Vibrational levels v = 0 to 5 of ³⁴S¹⁹F

The ²Π state of ³⁴S¹⁹F, not rotating and with electron spin ignored, is modelled in cm⁻¹ on the whole line by

H = −4.995 d²/dx² + V, V = 34590y² − 400y³ + 1900y⁴ + 1100y⁵ + 700y⁶, y = 1 − e⁻ˣ < 1.

Here x = 1.9(r − 1.604) for a bond length r in Å, and the reduced mass 12.184 u gives the kinetic coefficient K = 4.995. V was fitted to CCSD(T)/def2-TZVPP energies from 1.41 to 1.95 Å (rms error 0.9 cm⁻¹ about its unrounded minimum) and made to keep a single well outside that range; the rounded numbers define H.

Enclose the eigenvalues E₀ < … < E₅. Could a single Morse curve have these 6 levels? All claims are about this model, not about experiment.

Bounds, including derived ones and any figure marked "at least", are rounded outwards (lower ones down, upper ones up). Unless stated otherwise, widths and differences come from the printed numbers.

A lower bound on E₅ from a trial function needs one on E₆ first. The Morse curve M = 35000(y − 0.0004)² − 23 lies under V, since V − M ≈ 22.99 + 28y − 410y² − 400y³ + 1900y⁴ + 1100y⁵ + 700y⁶ is never negative for y ≤ 1 (Sturm's theorem). Its levels, 835.9071(v + ½) − 4.995(v + ½)² − 23, are lower bounds by the min–max principle: E₀ ≥ 393.7, E₁ ≥ 1219.6, E₂ ≥ 2035.5, E₃ ≥ 2841.4, E₄ ≥ 3637.4, E₅ ≥ 4423.3 and E₆ ≥ 5199.3.

As trial functions take φ_v = exp(−(82.97 − v)x − 83.5e⁻ˣ) L_v^(165.94 − 2v)(167e⁻ˣ), with L a Laguerre polynomial. They are the eigenfunctions of a Morse curve close to 34826(y − 0.000359)², and their mean energies ε and variances σ² are rational. Kato's inequalities, ε − σ²/(β − ε) ≤ E_v ≤ ε + σ²/(ε − α) for E_(v−1) ≤ α < ε < β ≤ E_(v+1), pass each level's best bound so far to its neighbour. Going down, the first step is 4432.10495 − 24.291/(5199.3 − 4432.10495) for E₅. Going up from E₀ ≤ 414.6102, the first step is 1236.61433 + 7.044/822.00413 for E₁.

v | ε | σ² | lower | upper
0 | 414.61011 | 4.072 | 414.6051 | 414.6102
1 | 1236.61433 | 7.044 | 1236.6056 | 1236.6229
2 | 2049.33139 | 9.0862 | 2049.3200 | 2049.3426
3 | 2852.79664 | 10.637 | 2852.7832 | 2852.8099
4 | 3647.04378 | 14.042 | 3647.0258 | 3647.0615
5 | 4432.10495 | 24.291 | 4432.0732 | 4432.1359

Lehmann's method uses all functions at once: if (H − λ)(H − 5199.3) is negative on a j-dimensional space, at least j levels lie between λ and 5199.3, and as at most 6 lie below that, E_(6−j) > λ. Take exp(−(77.97 + k)x − 83.5e⁻ˣ) for k = 0, …, N − 1, which span φ₀ to φ₅ at N = 6. With Ritz values from above, the widths, in parts per million of the fundamental (822.0 cm⁻¹), are as follows. The first row is the table above, and the others are taken before rounding. Only the first row's time includes optimizing the exponents.

functions | E₀ | E₁ | E₂ | E₃ | E₄ | E₅ | time
one each | 6.2 | 21 | 27 | 32 | 43 | 76 | 600 ms
N = 6 | 0.0023 | 0.092 | 0.95 | 2.9 | 8.4 | 36 | 5 ms
N = 10 | <0.001 | <0.001 | <0.001 | <0.001 | <0.001 | 2.5 | 7 ms
N = 14 | <0.001 | <0.001 | <0.001 | <0.001 | <0.001 | <0.001 | 10 ms

Combining the same 6 functions divides the width by 2700 for E₀, and by 2.1 for E₅. For v = 3, ε is provably below E_v (by 0.00036), so the mean alone would have been a false upper bound. The best of these enclosures for ³⁴S¹⁹F, rounded outwards, are:

v | E_v | E_v − 2E_(v−1) + E_(v−2)
0 | [414.60679, 414.60680] | –
1 | [1236.61241, 1236.61242] | –
2 | [2049.33101, 2049.33102] | [−9.28704, −9.28700]
3 | [2852.79700, 2852.79701] | [−9.25263, −9.25259]
4 | [3647.04261, 3647.04262] | [−9.22040, −9.22036]
5 | [4432.09793, 4432.09794] | [−9.19031, −9.19027]

A Morse spectrum has equal second differences, so these levels are not one. Extrapolating it from the lowest three gives 10E₂ − 15E₁ + 6E₀ for v = 5. That lies in [4431.76454, 4431.76485], and is too low by at least 0.33 cm⁻¹.

Gaps and ratios use the printed bounds unless stated. Intermediate decimals and uncertified values are each rounded from full precision.